Casimir bounds for a Heisenberg magnet on a graph of six sites and ten bonds

Site i has spin sᵢ and spin vector Sᵢ (ħ = 1). Enclose the lowest eigenvalue E₀ of
  (a) H = 3S₁·S₂ + 3S₁·S₃ + S₂·S₃ + S₂·S₄ + S₂·S₅ + S₃·S₄ + S₃·S₅ + S₄·S₅ + 3S₄·S₆ + 3S₅·S₆, with all spins 1/2
  (b) H = S₁·S₂ + S₁·S₃ + S₂·S₃ + S₂·S₄ + S₂·S₅ + S₃·S₄ + S₃·S₅ + S₄·S₅ + S₄·S₆ + S₅·S₆, with all spins 1/2

Bounds are rounded outwards (lower ones down, upper ones up). Percentages come from the rounded numbers as printed.

(a) Giving each term its own lowest eigenvalue, E₀ ≥ −27/2. Larger blocks can do better, and the addition of angular momenta solves some of them.

If the spins of two groups of sites add up to p ≥ q, the scalar product of their spin vectors is at least −q(p + 1). Allowing stars (a site with some of its neighbours), write H as the sum of the left sides in
  (5/2)S₁·(S₂ + S₃) ≥ −(5/2)·(1/2)·2 = −5/2
  (1/2)S₂·(S₁ + S₃ + S₄ + S₅) ≥ −(1/2)·(1/2)·3 = −3/4
  (1/2)S₃·(S₁ + S₂ + S₄ + S₅) ≥ −3/4
  (1/2)S₄·(S₂ + S₃ + S₅ + S₆) ≥ −3/4
  (1/2)S₅·(S₂ + S₃ + S₄ + S₆) ≥ −3/4
  (5/2)S₆·(S₄ + S₅) ≥ −5/2
The shared terms add up: 5/2 + 1/2 = 3 for S₁·S₂, S₁·S₃; 1/2 + 1/2 = 1 for S₂·S₃, S₂·S₄, S₂·S₅, S₃·S₄, S₃·S₅, S₄·S₅; 1/2 + 5/2 = 3 for S₄·S₆, S₅·S₆. So E₀ ≥ −8.

Over all pairs of a group with total spin S, Σ Sᵢ·Sⱼ = [S(S+1) − Σ sᵢ(sᵢ+1)]/2. Allowing fully connected groups, write H as the sum of the left sides in
  S₁·(S₂ + S₃) ≥ −(1/2)·2 = −1
  S₂·(S₁ + S₄ + S₅) ≥ −(1/2)·(5/2) = −5/4
  S₃·(S₁ + S₄ + S₅) ≥ −5/4
  2S₆·(S₄ + S₅) ≥ −2·(1/2)·2 = −2
  S₁·S₂ + S₁·S₃ + S₂·S₃ ≥ (3/4 − 3·(3/4))/2 = −3/4
  S₄·S₅ + S₄·S₆ + S₅·S₆ ≥ −3/4
Here 1 + 1 + 1 = 3 for S₁·S₂, S₁·S₃; 2 + 1 = 3 for S₄·S₆, S₅·S₆. So E₀ ≥ −7. Allowing bipartite blocks (two groups with every bond between them) gains nothing.

For an upper bound, take 2a + 2b − c, where a = (1,2)(3,4)(5,6), b = (1,3)(2,5)(4,6), c = (1,6)(2,3)(4,5) are products of singlets (↑↓ − ↓↑)/√2. Between two of them, Sᵢ·Sⱼ is −3/4 or 3/4 times the overlap if their bonds link i to j in an odd or even number of steps, and otherwise 0. So
  ⟨a|H|a⟩ = (3/4)(−3 − 1 − 3) = −21/4
  ⟨a|b⟩ = 1/4, ⟨a|H|b⟩ = (3/16)(−3 − 3 + 1 − 1 − 1 − 1 − 1 + 1 − 3 − 3) = −21/8
  ⟨a|c⟩ = 1/4, ⟨a|H|c⟩ = (3/16)(−3 + 3 − 1 + 1 − 1 − 1 + 1 − 1 + 3 − 3) = −3/8
  ⟨b|H|b⟩ = (3/4)(−3 − 1 − 3) = −21/4
  ⟨b|c⟩ = 1/4, ⟨b|H|c⟩ = (3/16)(3 − 3 − 1 + 1 − 1 − 1 + 1 − 1 − 3 + 3) = −3/8
  ⟨c|H|c⟩ = (3/4)(−1 − 1) = −3/2
and ⟨H⟩ = [4·(−21/4) + 8·(−21/8) − 4·(−3/8) + 4·(−21/4) − 4·(−3/8) − 3/2]/[4 + 8·(1/4) − 4·(1/4) + 4 − 4·(1/4) + 1] = −41/6 ≤ −6.8333.

Hence −7 ≤ E₀ ≤ −6.8333, a gap of 2.4% of the trial energy's depth below the spectrum's mean (at 0). Numerically (uncertified) E₀ ≈ −6.8589, so the lower bound has 85% of the slack.

(b) Term by term, E₀ ≥ −15/2.

Allowing stars, write H as the sum of the left sides in
  (1/2)S₁·(S₂ + S₃) ≥ −(1/2)·(1/2)·2 = −1/2
  (1/2)S₂·(S₁ + S₃ + S₄ + S₅) ≥ −3/4
  (1/2)S₃·(S₁ + S₂ + S₄ + S₅) ≥ −3/4
  (1/2)S₄·(S₂ + S₃ + S₅ + S₆) ≥ −3/4
  (1/2)S₅·(S₂ + S₃ + S₄ + S₆) ≥ −3/4
  (1/2)S₆·(S₄ + S₅) ≥ −1/2
Here 1/2 + 1/2 = 1 for S₁·S₂, S₁·S₃, S₂·S₃, S₂·S₄, S₂·S₅, S₃·S₄, S₃·S₅, S₄·S₅, S₄·S₆, S₅·S₆. So E₀ ≥ −4.

Allowing fully connected groups, write H as the sum of the left sides in
  (1/3)S₂·(S₁ + S₄ + S₅) ≥ −(1/3)·(1/2)·(5/2) = −5/12
  (1/3)S₃·(S₁ + S₄ + S₅) ≥ −5/12
  (1/3)S₄·(S₂ + S₃ + S₆) ≥ −5/12
  (1/3)S₅·(S₂ + S₃ + S₆) ≥ −5/12
  (2/3)[S₁·S₂ + S₁·S₃ + S₂·S₃] ≥ (2/3)(3/4 − 3·(3/4))/2 = −1/2
  (1/3)[S₂·S₃ + S₂·S₄ + S₂·S₅ + S₃·S₄ + S₃·S₅ + S₄·S₅] ≥ (1/3)(0 − 4·(3/4))/2 = −1/2
  (2/3)[S₄·S₅ + S₄·S₆ + S₅·S₆] ≥ −1/2
Here 1/3 + 2/3 = 1 for S₁·S₂, S₁·S₃, S₄·S₆, S₅·S₆, S₄·S₅; 1/3 + 1/3 + 1/3 = 1 for S₂·S₄, S₂·S₅, S₃·S₄, S₃·S₅; 2/3 + 1/3 = 1 for S₂·S₃. So E₀ ≥ −19/6 ≥ −3.1667. Allowing bipartite blocks gains nothing.

For an upper bound, take 2a + 2b − c, where a = (1,2)(3,4)(5,6), b = (1,3)(2,5)(4,6), c = (1,6)(2,4)(3,5). So
  ⟨a|H|a⟩ = (3/4)(−1 − 1 − 1) = −9/4
  ⟨a|b⟩ = 1/4, ⟨a|H|b⟩ = (3/16)(−1 − 1 + 1 − 1 − 1 − 1 − 1 + 1 − 1 − 1) = −9/8
  ⟨a|c⟩ = −1/4, ⟨a|H|c⟩ = (−3/16)(−1 − 1 + 1 − 1 − 1 − 1 − 1 + 1 − 1 − 1) = 9/8
  ⟨b|H|b⟩ = (3/4)(−1 − 1 − 1) = −9/4
  ⟨b|c⟩ = −1/4, ⟨b|H|c⟩ = (−3/16)(−1 − 1 + 1 − 1 − 1 − 1 − 1 + 1 − 1 − 1) = 9/8
  ⟨c|H|c⟩ = (3/4)(−1 − 1) = −3/2
and ⟨H⟩ = [4·(−9/4) + 8·(−9/8) − 4·(9/8) + 4·(−9/4) − 4·(9/8) − 3/2]/[4 + 8·(1/4) − 4·(−1/4) + 4 − 4·(−1/4) + 1] = −75/26 ≤ −2.8846.

Hence −3.1667 ≤ E₀ ≤ −2.8846, a gap of 9.8% of the trial energy's depth below the spectrum's mean (at 0). Numerically E₀ ≈ −2.9142, so the lower bound has 90% of the slack.